Bounds on the addition energy of a 12-site piece of the triangular lattice in the Hubbard model

The sites, with one orbital each, lie on a triangular grid:

 1   2           3
   4   5   6   7   8
         9  10
          11
        12

The 18 nearest-neighbour bonds are 1–2, 4–5–6–7–8, 9–10–11–12, 1–4, 2–4, 2–5, 3–7, 3–8, 5–9, 6–9, 6–10, 7–10 and 9–11. The Hamiltonian is H = −t Σ hᵢⱼ + U Σ nᵢ↑nᵢ↓, where hᵢⱼ = Σσ (c†ᵢσ cⱼσ + h.c.) hops along a bond. Here t = 1 and U = 6, so energies are in units of t.

E(N) is the lowest energy of this finite lattice model with N electrons and any spin. We bound Δ = E(11) + E(9) − 2E(10).

Bounds are rounded outwards (lower ones down, upper ones up). Differences and percentages come from the printed numbers.

The one-electron levels are −3.4724, −2.4855, −1.8597, −0.9292, −0.1235, 0.3741, 0.8963, 1 (twice), 1.7532, 1.8467 and 2, so 10 free electrons close a shell below a gap of 0.4976. Site by site, the frontier orbitals are (0.48, 0.03, −0.25, 0.03, −0.51, 0.05, 0.22, −0.25, −0.17, 0.47, −0.04, −0.30) at −0.1235 and (0.09, −0.02, 0.22, −0.02, −0.06, −0.40, −0.31, 0.22, 0.46, 0.07, 0.23, −0.61) at 0.3741.

energy | N = 9 | N = 10 | N = 11 | second difference
free electrons | −17.6171 | −17.7406 | −17.3665 | 0.4976
least interaction energy | 0 | 0 | 0 | 0
best determinant found (upper bounds) | −9.605 | −8.104 | −6.434 | 0.169
Lanczos vector (upper bounds) | −11.829 | −10.324 | −8.194 | 0.625

The Lanczos vectors have spins 1/2, 0 and 1/2. To prove Δ > 0, lower bounds on E(9) and E(11) must add up to more than 2×(−10.324) = −20.648. For each N we minimize ⟨H⟩ over moments for which ⟨A†B⟩ is a positive semidefinite matrix and ⟨A†(Σnᵢ − N)⟩ = 0, averaging over the four permutations of the sites that preserve H, and verify the dual solution in interval arithmetic. For N = 9 and 11 every multiplet has a member with total Sᶻ = ½, so that is fixed too. Rung 0 draws A and B from 1, cᵢσ, nᵢ, nᵢ↑nᵢ↓, cᵢ↑cᵢ↓ and the spins Sᵢ, and each later rung adds a family, all together with adjoints, spin-rotated images and i ↔ j.

rung | added | most moments | seconds | E(9) ≥ | E(10) ≥ | E(11) ≥ | Δ ≥ | Δ ≤
0 | – | 635 | 0.8 | −17.618 | −17.711 | −17.228 | −14.198 | 15.399
1 | nᵢ↓cᵢ↑ on the 12 sites | 913 | 1.2 | −13.043 | −11.893 | −10.259 | −2.654 | 3.763
2 | Sᶻᵢcⱼ↑ + S⁻ᵢcⱼ↓ on the 18 bonds | 2577 | 15 | −12.275 | −10.976 | −9.049 | −0.676 | 1.929
3 | Sᵢ×Sⱼ on the 18 bonds | 2839 | 22 | −12.270 | −10.960 | −9.030 | −0.652 | 1.897

No rung decides the sign of Δ, which the trial states put at 0.625. The last brackets on the three energies are 0.441, 0.636 and 0.836 wide, which makes that on Δ 2.549 wide, or 408% of the trial states' |Δ|.

Rung 3 gives these bounds when it is told less about the sector.

rung 3 with | E(9) ≥ | E(10) ≥ | E(11) ≥ | Δ ≥ | Δ ≤
no condition on Sᶻ | −12.321 | −10.960 | −9.066 | −0.739 | 1.897
only ⟨Σnᵢ⟩ = N | −12.321 | −10.960 | −9.066 | −0.739 | 1.897

These are some of the last rung's uncertified moments, with the symmetry-averaged trial states' in brackets.

moment | N = 9 | N = 10 | N = 11
⟨n₁⟩ | 0.778 (0.773) | 0.863 (0.839) | 0.965 (1.010)
⟨n₂⟩ | 0.656 (0.666) | 0.713 (0.707) | 0.893 (0.885)
⟨n₃⟩ | 0.745 (0.745) | 0.867 (0.881) | 0.936 (0.934)
⟨n₅⟩ | 0.786 (0.783) | 0.852 (0.843) | 0.901 (0.896)
⟨n₆⟩ | 0.741 (0.732) | 0.814 (0.774) | 0.876 (0.807)
⟨n₇⟩ | 0.714 (0.692) | 0.810 (0.803) | 0.893 (0.897)
⟨n₉⟩ | 0.682 (0.647) | 0.823 (0.842) | 0.903 (0.908)
Σ⟨nᵢ↑nᵢ↓⟩ | 0.430 (0.482) | 0.529 (0.584) | 0.623 (0.664)

Around other electron numbers, rung 2 gives:

N | E(N) ≥ | E(N) ≤ | Δ ≥ | trial Δ | Δ ≤
6 | −13.084 | −12.825 | – | – | –
7 | −13.378 | −13.126 | 0.008 | 0.631 | 1.135
8 | −13.160 | −12.796 | −0.061 | 0.637 | 1.365
9 | −12.275 | −11.829 | −0.478 | 0.538 | 1.430
10 | −10.976 | −10.324 | −0.676 | 0.625 | 1.929
11 | −9.049 | −8.194 | −1.089 | 0.428 | 2.138
12 | −6.501 | −5.636 | −0.196 | 1.588 | 3.318
13 | −2.419 | −1.490 | −1.089 | 0.684 | 2.542
14 | 2.432 | 3.340 | – | – | –